Relaxation rate of a kinetically constrained spin chain

In equilibrium the sites of an infinite chain independently hold 0 or 1, with probabilities 2/3 and 1/3. Site i is redrawn at rate 1 in the surroundings 1·0 and at rate 3 in the surroundings 0·1, 1·1 (the dot is site i), and is frozen otherwise. Bound the generator's gap Δ.

All bounds are rounded outwards (lower ones down, upper ones up). The percentage width comes from the printed bounds.

Minus the generator is H = Σhᵢ, where hᵢ = g(1 − average over site i), and the rate g depends on the context, which is written with a dot for that site. A site with 1 on its right is always mobile, so that string can spread to free any site, and only constants are invariant.

On 2 free sites (in parentheses) between fixed ones, the nonzero blocks of H are
0(00,01,10,11)1: [[1,−1,0,0], [−2,3,0,−1], [0,0,1,−1], [0,−2,−2,4]], characteristic polynomial x(x − 3)(x² − 6x + 3), eigenvalues 0, 3 − √6, 3, 3 + √6
0(01,10,11)0: [[3,0,−3], [0,1,−1], [−6,−2,8]]/3, characteristic polynomial x(3x² − 12x + 5), eigenvalues 0, (6 − √21)/3, (6 + √21)/3
1(00,01,10,11)0: [[1,0,−1,0], [0,3,0,−3], [−2,0,3,−1], [0,−6,−2,8]]/3, characteristic polynomial x(9x³ − 45x² + 49x − 9), eigenvalues 0, 0.230, 1.23, 3.54
1(00,01,10,11)1: [[4,−3,−1,0], [−6,9,0,−3], [−2,0,5,−3], [0,−6,−6,12]]/3, characteristic polynomial x(x − 3)(x² − 7x + 8), eigenvalues 0, (7 − √17)/2, 3, (7 + √17)/2

On 3 free sites, the slowest blocks of H are
0(001,010,011,100,101,110,111)0: [[3,0,−3,0,0,0,0], [0,4,−1,0,0,−3,0], [−6,−2,11,0,0,0,−3], [0,0,0,1,0,−1,0], [0,0,0,0,3,0,−3], [0,−6,0,−2,0,9,−1], [0,0,−6,0,−6,−2,14]]/3, characteristic polynomial x(27x⁶ − 405x⁵ + 2154x⁴ − 4914x³ + 4619x² − 1797x + 228), eigenvalues 0, 0.245, 0.597, 0.703, 3.52, …
1(000,001,010,011,100,101,110,111)0: [[1,0,0,0,−1,0,0,0], [0,4,0,−3,0,−1,0,0], [0,0,4,−1,0,0,−3,0], [0,−6,−2,11,0,0,0,−3], [−2,0,0,0,3,0,−1,0], [0,−2,0,0,0,5,0,−3], [0,0,−6,0,−2,0,9,−1], [0,0,0,−6,0,−6,−2,14]]/3, characteristic polynomial x(9x⁷ − 153x⁶ + 986x⁵ − 3062x⁴ + 4805x³ − 3677x² + 1168x − 92), eigenvalues 0, 0.114, 0.570, 1.25, 1.51, …

Upper bounds. A test function Σₓe^(ikx)uₓ gives Δ ≤ f/S, its Dirichlet form over its variance, per site. Below, [w] is 1 where the string w occurs and 0 elsewhere. For u = [000000] at k = 0, f sums probability × rate × |change|² over one direction of each move that contributes: 00000(1→0)1 32/2187 × 2 × 1; 1(1→0)00000 32/2187 × 2/3 × 1. S is the Fourier sum of the covariances at all distances, and both come from unrounded values. The best few distinct bounds from each length of string, with k the best multiple of π/2 or π/3 for each u:
u | mean | covariance at distance 0, 1, … | k | S | f | Δ ≤
[0] | 2/3 | 2/9 | 0 | 2/9 | 22/81 | 11/9
[00] | 4/9 | 20/81, 8/81 | 0 | 4/9 | 16/81 | 4/9
[01] | 2/9 | 14/81, −4/81 | 0 | 2/27 | 2/27 | 1
[000] | 8/27 | 152/729, 80/729, 32/729 | 0 | 376/729 | 32/243 | 12/47
[100] | 4/27 | 92/729, −16/729, −16/729 | π/2 | 124/729 | 32/243 | 24/31
[0000] | 16/81 | 1040/6561, 608/6561, 320/6561, 128/6561 | 0 | 3152/6561 | 64/729 | 36/197
[00000] | 32/243 | 0.114, 0.0704, 0.0412, 0.0217, … | 0 | 7840/19683 | 128/2187 | 36/245
[000000] | 64/729 | 0.0801, 0.0508, 0.0313, 0.0183, … | 0 | 0.308 | 256/6561 | 0.127
Optimizing u on 2, 3, 7, 9 sites (2, 4, 64, 256 parameters, 0.4 s) gives Δ ≤ 0.334, 0.179, 0.0741, 0.0613 at k = 0.

Lower bounds. Let εₘ be the least nonzero level of m consecutive terms with the worst fixed boundary. Terms more than 1 apart commute, so their products are ≥ 0, and ‖h‖ ≤ 3. Squaring the block and adding its translates, as Knabe did, then gives Δ ≥ (mεₘ − 3)/(m − 1), which no length below makes positive. More flexibly, a semidefinite program makes Σᵢⱼhᵢhⱼ/(m − |i − j|) − γΣhᵢ/m + Y⊗1 − 1⊗Y ≥ 0 on the block, where Y acts on the excited states of m − 1 terms, within each class of strings that they connect. Over all translates Y cancels and only distant products are missing, so H² ≥ γH and Δ ≥ γ.
m | largest matrix | εₘ ≥ | that boundary | unknowns in Y | γ | seconds
2 | 4 | 0.2300 | 1…0 | 3 | fails (≈ −1.1) | 0.01
3 | 8 | 0.1140 | 1…0 | 21 | fails (≈ −0.061) | 0.02
4 | 16 | 0.0721 | 1…0 | 105 | 0.00608 | 0.04
5 | 32 | 0.0520 | 1…0 | 465 | 0.00987 | 0.1
6 | 64 | 0.0407 | 1…0 | 1953 | 0.00988 | 2
7 | 128 | 0.0336 | 1…0 | 8001 | 0.00988 | 85
8 | 256 | 0.0288 | 1…0 | – | not run | 0.1

What mattered at m = 6. Each version of that inequality is limited by a worst block state (uncertified), whose products at distance 0, 1, … add up to about the best γ, in units of its energy. With Y = 0 it has 3, 12, 20, 26, 28, 11% of its energy on successive terms, whereas Y forces equal shares.
version | % of its energy in the leading contexts | products by distance | γ
Y = 0 | 0·1: 77, 1·1: 15, 1·0: 8 | 2.833, −3.565, 0.348, 0.014, 0.002, 0.0002 | none
no products beyond distance 1 | 0·1: 67, 1·1: 21, 1·0: 12 | 2.751, −3.185 | none
full | 1·0: 89, 0·1: 7, 1·1: 4 | 1.2220, −1.2656, 0.0528, 0.0006, ≈0, ≈0 | 0.00988

So 0.00988 ≤ Δ ≤ 0.0613, a width of 84% of the upper bound.